Three qubits on a triangle with ZZ coupling, and one mode with transverse coupling

With Pauli matrices X, Y, Z and an untruncated oscillator a, in units of a's quantum,
H = 0.5(Z₁ + Z₂ + Z₃) − 0.5(Z₁Z₂ + Z₁Z₃ + Z₂Z₃) + a†a + (X₁ − X₃)(a + a†).
Bound the ground energy E from below, by sums of squares and by constraints on the ground state's moments.

Bounds are rounded outwards (lower ones down, upper ones up). Gaps and percentages come from the printed numbers, unless stated otherwise.

H is real and commutes with Z₂, Z₁Z₃(−1)^(a†a) and the relabelling (3 → 1, 1 → 3, a → −a). A Ritz state with up to 20 quanta gives E ≤ −4.82751, which is S ≈ 1.83 below the uncoupled level at −3.000. Dropping the square A†A with A = X₁ − X₃ + a leaves −2 + 0.5(Z₁ + Z₂ + Z₃) − 0.5(Z₁Z₂ + Z₁Z₃ + Z₂Z₃) + 2X₁X₃, so E ≥ −5.8285, a gap of 0.55 S.

Any other squares A†A may be dropped too, if what remains acts on the qubits alone. Letting A combine a, a† and qubit operators of the same symmetry gives −5.0084, closing 82% of that gap. Further terms in A, the best pair first, with the runners-up in brackets:
Z₁Z₂Z₃a and Z₁Z₂Z₃a†: −4.9100, 92% closed (in their place, the pair with Z₁Z₃a would reach about −4.9100 and that with X₁X₃a −4.9108).
Y₁Y₃a and Y₁Y₃a†: −4.8668, 96% closed (in their place, the pair with X₁Z₂X₃a would reach about −4.8668 and that with X₁X₃a −4.8668).

Pruned and rounded, such a certificate is H = R + Σ Qᵢⱼvᵢ†vⱼ, with Q positive semidefinite and given by its lower triangle:
v = (X₁ − X₃, i(Y₁Z₂ − Z₂Y₃), i(Y₁Z₃ − Z₁Y₃), i(Y₁Z₂Z₃ − Z₁Z₂Y₃), a, a†, Y₁Y₃a, Y₁Y₃a†, Z₁Z₂Z₃a, Z₁Z₂Z₃a†),
Q = [0.055; 0, 0.106; 0.054, −0.308, 0.957; 0, 0, 0, 0.001; 0.024, 0.007, 0.003, 0, 0.012; 0.024, 0.007, 0.003, 0, 0.011, 0.012; 0.024, −0.154, 0.476, 0, 0, 0, 0.238; 0.024, −0.154, 0.476, 0, 0, 0, 0.237, 0.238; 0, 0.162, −0.473, 0, 0.011, 0.011, −0.237, −0.237, 0.251; 0, −0.162, 0.473, 0, −0.011, −0.011, 0.237, 0.237, −0.248, 0.249].
Expanding reproduces H's terms with oscillators, for example:
X₁a: 0.024 + 0.024 + 0.476 + 0.476 = 1
a†a: 0.012 + 0.012 + 0.238 + 0.238 + 0.251 + 0.249 = 1
X₁Z₂a: −0.473 + 0.473 = 0
iY₁Z₂a: −0.007 + 0.007 − 0.154 + 0.154 = 0
X₁Z₃a: 0.162 − 0.162 = 0
iY₁Z₃a: −0.024 + 0.024 − 0.003 + 0.003 = 0
a²: 0.011 + 0.237 − 0.248 = 0
X₁Z₂X₃a²: −0.237 + 0.237 = 0
X₁Z₂X₃a†a: 2·0.237 − 2·0.237 = 0
Z₁Z₂Z₃a²: −0.011 + 0.011 = 0
What remains is R = −2.737 + 0.5(Z₁ + Z₂ + Z₃) + 0.116(Z₁Z₂ + Z₂Z₃) + 2.026X₁X₃ + 0.428Y₁Y₃ − 0.284Z₁Z₃ + 0.474X₁Z₂X₃ + 0.022Z₁Z₂Z₃, whose lowest eigenvalue gives E ≥ −4.911. This short version closes 92% of the first gap.

Allowing every A that is linear in the oscillator is the same as minimizing ⟨H⟩ over moments of degree 2 with all ⟨A†A⟩ ≥ 0, and gives −4.8668. An eigenstate also has ⟨[H, O]⟩ = 0, which that optimum violates. Of the most violated cases, these four gain most, with shares from unrounded bounds:
[H, X₁Z₂Z₃a] = −Z₂Z₃ + iX₁Z₂Y₃ − i(Y₁Z₂a + Y₁Z₃a) − X₁Z₂Z₃a + iY₁Z₂Z₃a + 2i(X₁Z₂Y₃a² + X₁Z₂Y₃a†a) has the mean 0.48. Imposed alone, it closes 49% of what is left.
[H, X₁Z₃a] = −Z₃ + iX₁Y₃ − iY₁a − X₁Z₃a + iY₁Z₃a − iY₁Z₂Z₃a + 2i(X₁Y₃a² + X₁Y₃a†a) has the mean −0.48. Imposed alone, it closes 49% of what is left.
[H, X₁Z₂X₃a²] = 2(X₁Z₂a − Z₂X₃a) − i(X₁Y₃a² + Y₁X₃a²) − 2X₁Z₂X₃a² + i(X₁Z₂Y₃a² + Y₁Z₂X₃a²) has the mean 0.65. Imposed alone, it closes 28% of what is left.
[H, X₁X₃a²] = 2(X₁a − X₃a) − 2X₁X₃a² + i(X₁Y₃a² + Y₁X₃a²) − i(X₁Z₂Y₃a² + Y₁Z₂X₃a²) has the mean −0.65. Imposed alone, it closes 28% of what is left.
A ground state has ⟨O†[H, O]⟩ ≥ 0 as well, since O cannot lower its energy. One case limits the fourth moment:
O = a²: ⟨2(X₁a†²a − X₃a†²a) + 2a†²a²⟩ ≤ 0.

In the table O runs over the products whose commutator fits the degree, and ⟨Oᵢ†[H, Oⱼ]⟩ is a positive matrix. A row keeps the bound from a subset of its constraints if that came out higher.
constraints | moments | lower bound | gap/S | time
degree 2: squares | 39 | −4.8668 | 0.021 | 20 ms
and [H, O] | 39 | −4.8323 | 0.0026 | 20 ms
and O†[H, O] | 39 | −4.8318 | 0.0023 | 0.1 s
degree 4: squares alone | 89 | −4.8668 | 0.021 | 80 ms
and O†[H, O] for O = a² | 89 | −4.8391 | 0.0063 | 50 ms
and [H, O] | 89 | −4.8292 | 9.2e-4 | 50 ms
and O†[H, O] | 89 | −4.8292* | 9.2e-4 | 0.6 s
*Proved, but the solver was too inaccurate to tell whether these constraints give more.
Squares of degree 4 alone gain nothing, as their quartic terms cannot cancel. The solver's residuals are bounded with the ground state's ‖aᵏψ‖ ≤ 2ᵏ, which follows from taking those powers for O. Maximizing ⟨H⟩ under the last row's constraints gives E ≤ −4.8179 with no trial state.

With ⟨H⟩ held below the Ritz bound, the sixth row encloses these moments of the equal mixture of ground states:
moment | first row's optimum (uncertified) | proved
⟨Z₁⟩ | −0.320 | [−0.33, −0.31]
⟨Z₂⟩ | −1.000 | [−1.000, −0.997]
⟨Z₁Z₂⟩ | 0.320 | [0.31, 0.33]
⟨Z₁Z₃⟩ | 0.206 | [0.15, 0.18]
⟨X₁a⟩ | −1.777 | [−1.80, −1.75]
⟨a²⟩ | 3.555 | [3.51, 3.60]
⟨a†a⟩ | 3.487 | [3.44, 3.57]